Josephson array with an opposing second harmonic on the cross-linked ladder: moment bootstrap

On the infinite cross-linked ladder (two legs, with both diagonals in every square), each site has a phase θ and an integer charge n = −i∂/∂θ. A site has 2 leg bonds, 1 rung bond and 2 diagonal bonds. With θ_ij = θ_i − θ_j,
H = ½ Σ n_i² − (1/8) Σ_leg cos θ_ij + (1/16) Σ_leg cos 2θ_ij − (1/8) Σ_rung cos θ_ij + (1/16) Σ_rung cos 2θ_ij − (1/8) Σ_diagonal cos θ_ij + (1/16) Σ_diagonal cos 2θ_ij.
Bound the ground-state energy per site, e.

Bounds and proved ranges are rounded outwards (lower ends down, upper ends up). Gaps come from the rounded bounds.

A first lower bound is an uncertainty relation. Let C + iS = (1/8) Σ_leg exp i(θ − θ_j) + (1/8) exp i(θ − θ_rung) + (1/8) Σ_diagonal exp i(θ − θ_j) around a site, so that C² + S² ≤ 25/64. For A = n − i(2/3)S, A†A ≥ 0 reads n² ≥ (2/3)C − (4/9)S². Bounding each cos 2θ_ij by ±1, a site's energy is at least ½n² − ½C − 5/32 ≥ (2/9)C² − (1/6)C − 35/144, so e ≥ −79/288.

Trial states give the upper bounds −0.0062 from a mean-field product with |⟨exp iθ⟩| = 0.43; −0.0153 from a product of clusters of 4 sites; −0.0154, −0.0251, −0.0269 and −0.0274 from matrix-product states of bond dimension 2, 4, 8 and 12.

The bootstrap works with the moments of a large periodic lattice's ground state, which stays a ground state when averaged over the space group, complex conjugation, the global phase and (θ, n) → (−θ, −n). Let 1 be a neighbour of site 0 across a leg bond, 2 be a neighbour across a rung bond and 3 be a neighbour across a diagonal bond, with a prime for another such neighbour, and average over the choices. Products are Weyl-ordered. Then
e = ½⟨n²⟩ − (1/8)⟨cos(θ₀ − θ₁)⟩ − (1/16)⟨cos(θ₀ − θ₂)⟩ − (1/8)⟨cos(θ₀ − θ₃)⟩ + (1/16)⟨cos(2θ₀ − 2θ₁)⟩ + (1/32)⟨cos(2θ₀ − 2θ₂)⟩ + (1/16)⟨cos(2θ₀ − 2θ₃)⟩.
Minimizing this under constraints that the ground state obeys gives a lower bound. For any operators O, the matrix ⟨O†O′⟩ is positive (positivity), and ⟨[H, O]⟩ = 0 (stationarity). As no O can lower the energy, the matrix G(O, O′) = ½⟨O†[H, O′] + O′†[H, O]⟩ is positive too (stability). For example,
⟨[H, n₀ exp i(θ₀ − θ₁)]⟩ = −1/16 + (1/16)⟨cos(θ₀ − θ₁)⟩ − (1/16)⟨cos(θ₁ − θ₁′)⟩ − (1/16)⟨cos(θ₁ − θ₂)⟩ − (1/8)⟨cos(θ₁ − θ₃)⟩ − ⟨n₀n₁ cos(θ₀ − θ₁)⟩ + ⟨n₀² cos(θ₀ − θ₁)⟩ + (1/16)⟨cos(2θ₀ − 2θ₁)⟩ − (1/16)⟨cos(3θ₀ − 3θ₁)⟩ + (1/16)⟨cos(θ₀ + θ₁ − 2θ₁′)⟩ + (1/16)⟨cos(θ₀ + θ₁ − 2θ₂)⟩ + (1/8)⟨cos(θ₀ + θ₁ − 2θ₃)⟩ + (1/16)⟨cos(2θ₀ − θ₁ − θ₁′)⟩ + (1/16)⟨cos(2θ₀ − θ₁ − θ₂)⟩ + (1/8)⟨cos(2θ₀ − θ₁ − θ₃)⟩ − (1/16)⟨cos(3θ₀ − θ₁ − 2θ₁′)⟩ − (1/16)⟨cos(3θ₀ − θ₁ − 2θ₂)⟩ − (1/8)⟨cos(3θ₀ − θ₁ − 2θ₃)⟩ = 0
⟨[H, n₀ exp i(θ₀ − θ₂)]⟩ = −1/16 + (1/16)⟨cos(θ₀ − θ₂)⟩ − (1/8)⟨cos(θ₁ − θ₂)⟩ − (1/8)⟨cos(θ₂ − θ₃)⟩ − ⟨n₀n₂ cos(θ₀ − θ₂)⟩ + ⟨n₀² cos(θ₀ − θ₂)⟩ + (1/16)⟨cos(2θ₀ − 2θ₂)⟩ − (1/16)⟨cos(3θ₀ − 3θ₂)⟩ + (1/8)⟨cos(θ₀ − 2θ₁ + θ₂)⟩ + (1/8)⟨cos(θ₀ + θ₂ − 2θ₃)⟩ + (1/8)⟨cos(2θ₀ − θ₁ − θ₂)⟩ + (1/8)⟨cos(2θ₀ − θ₂ − θ₃)⟩ − (1/8)⟨cos(3θ₀ − 2θ₁ − θ₂)⟩ − (1/8)⟨cos(3θ₀ − θ₂ − 2θ₃)⟩ = 0
G(n, n) = (1/8)⟨cos(θ₀ − θ₁)⟩ + (1/16)⟨cos(θ₀ − θ₂)⟩ + (1/8)⟨cos(θ₀ − θ₃)⟩ − ¼⟨cos(2θ₀ − 2θ₁)⟩ − (1/8)⟨cos(2θ₀ − 2θ₂)⟩ − ¼⟨cos(2θ₀ − 2θ₃)⟩
G(exp(iθ), exp(iθ)) = 1/2
G(n exp(iθ), n exp(iθ)) = 1/8 + (3/2)⟨n²⟩ + (1/8)⟨cos(θ₀ − θ₁)⟩ + (1/16)⟨cos(θ₀ − θ₂)⟩ + (1/8)⟨cos(θ₀ − θ₃)⟩ − ¼⟨cos(2θ₀ − 2θ₁)⟩ − (1/8)⟨cos(2θ₀ − 2θ₂)⟩ − ¼⟨cos(2θ₀ − 2θ₃)⟩
G(exp(iθ), n exp(iθ)) = 1/4 + ⟨n²⟩

The first rung is positivity for the operators 1, n₀, and n_j and exp ±iθ_0j for the 5 neighbours j of site 0. Later rungs add stationarity and stability, which grow with the moments in use, and these groups of operators (not counting any that the first rung has):
phases (60 operators): exp iθ, exp 2iθ within seven steps
far (32 operators): n and exp iθ_ij on bonds with an end within one step
two-step (28 operators): exp iθ_ik for two-step paths ijk that contain site 0
doubles (70 operators): exp 2iθ_ij on bonds at site 0, and exp ±i(θ_ji + θ_jk) for paths ijk that contain site 0
kicks (32 operators): exp iθ_i times 1, n_i, n_j or exp iθ_ij on the same bonds
currents (20 operators): n_i exp ±iθ_ij there
Each dual certificate is checked in interval arithmetic. Its residual is controlled by a priori bounds from ⟨n²⟩ ≤ 0.94, which holds because e is at most the energy of n = 0.

Each row keeps the earlier constraints. Where there was a choice, the first column shows the gap that each candidate would leave, and the best was taken. Gaps to −0.0274 are relative to the best trial state's gain over the state n = 0, which is 0.0274.
gap if added | added | moments | largest matrix | e ≥ | gap | seconds (other candidates excluded)
– | first rung | 20 | 17 | −0.1952 | 612% | 0.01
phases 411%, far 608%, two-step 597%, doubles 106%, kicks 93%, currents 117%, stationarity 612%, stability 612% | kicks | 71 | 32 | −0.0529 | 93% | 0.03
phases 84%, far 93%, two-step 88%, doubles 93%, currents 93%, stationarity 69%, stability 87% | stationarity | 71 | 32 | −0.0464 | 69% | 0.03
phases 62%, far 68%, two-step 65%, doubles 69%, currents 69%, stability 66% | phases | 179 | 56 | −0.0443 | 62% | 0.08
far 62%, two-step 61%, doubles 61%, currents 62%, stability 60% | stability | 1239 | 56 | −0.0439 | 60% | 2
far 60%, two-step 60%, doubles 44%, currents 54% | doubles | 1602 | 87 | −0.0395 | 44% | 5
far 42%, two-step 41%, currents 31% | currents | 2393 | 107 | −0.0359 | 31% | 13
far 28%, two-step 26% | two-step | 2524 | 135 | −0.0346 | 26% | 11
– | far | 2862 | 155 | −0.0344 | 26% | 22
The last rung has 155 stationarity equations. Its gap is 49% without doubles, 39% without currents, 32% without stability, 30% without stationarity, 28% without two-step and still 26% without any one of far, kicks or phases.

Some optimal moments of the first and last rungs follow. They are uncertified, and quantities at an optimum use their unrounded values. Extremizing a moment on the last rung, with the energy held below the best trial state's, proves a range for it. A dash marks a first-rung moment that isn't in e, or a range that wasn't calculated.
moment | first rung | last rung | proved range
⟨n²⟩ | 0.04 | 0.12 | 0.05 to 0.19
⟨cos(θ₀ − θ₁)⟩ | 0.26 | 0.29 | 0.15 to 0.38
⟨cos(θ₀ − θ₂)⟩ | 0.24 | 0.30 | 0.15 to 0.40
⟨cos(θ₀ − θ₃)⟩ | 0.259 | 0.292 | –
⟨n₀n₁⟩ | – | −0.020 | –
⟨cos(2θ₀ − 2θ₁)⟩ | −0.866 | −0.006 | –
At the last optimum, G(exp(iθ), n exp(iθ))² ≤ G(exp(iθ), exp(iθ)) G(n exp(iθ), n exp(iθ)) reads 0.366² ≤ 0.500 × 0.393. In all, −0.0344 ≤ e ≤ −0.0274. Fitted to the last rung's moments, the operator A ≈ n₀ − 0.15i Σ_leg sin θ_0j − 0.16i Σ_rung sin θ_0j − 0.15i Σ_diagonal sin θ_0j + 0.039i Σ_leg sin 2θ_0j + 0.071i Σ_rung sin 2θ_0j + 0.039i Σ_diagonal sin 2θ_0j has ⟨A†A⟩ = 0.0020 before rounding, against 0.12 for its first term alone, so its square is a nearly tight constraint.

With kicks, stationarity, phases, stability and doubles added, at other Josephson couplings:
factor | e ≥ | trial state's e | ⟨n²⟩
1/4 | −0.00160 | −0.00130 | 0.0020 to 0.0088
1/2 | −0.0075 | −0.0058 | 0.009 to 0.052
2 | −0.165 | −0.134 | 0.16 to 0.42
4 | −0.488 | −0.452 | 0.33 to 0.55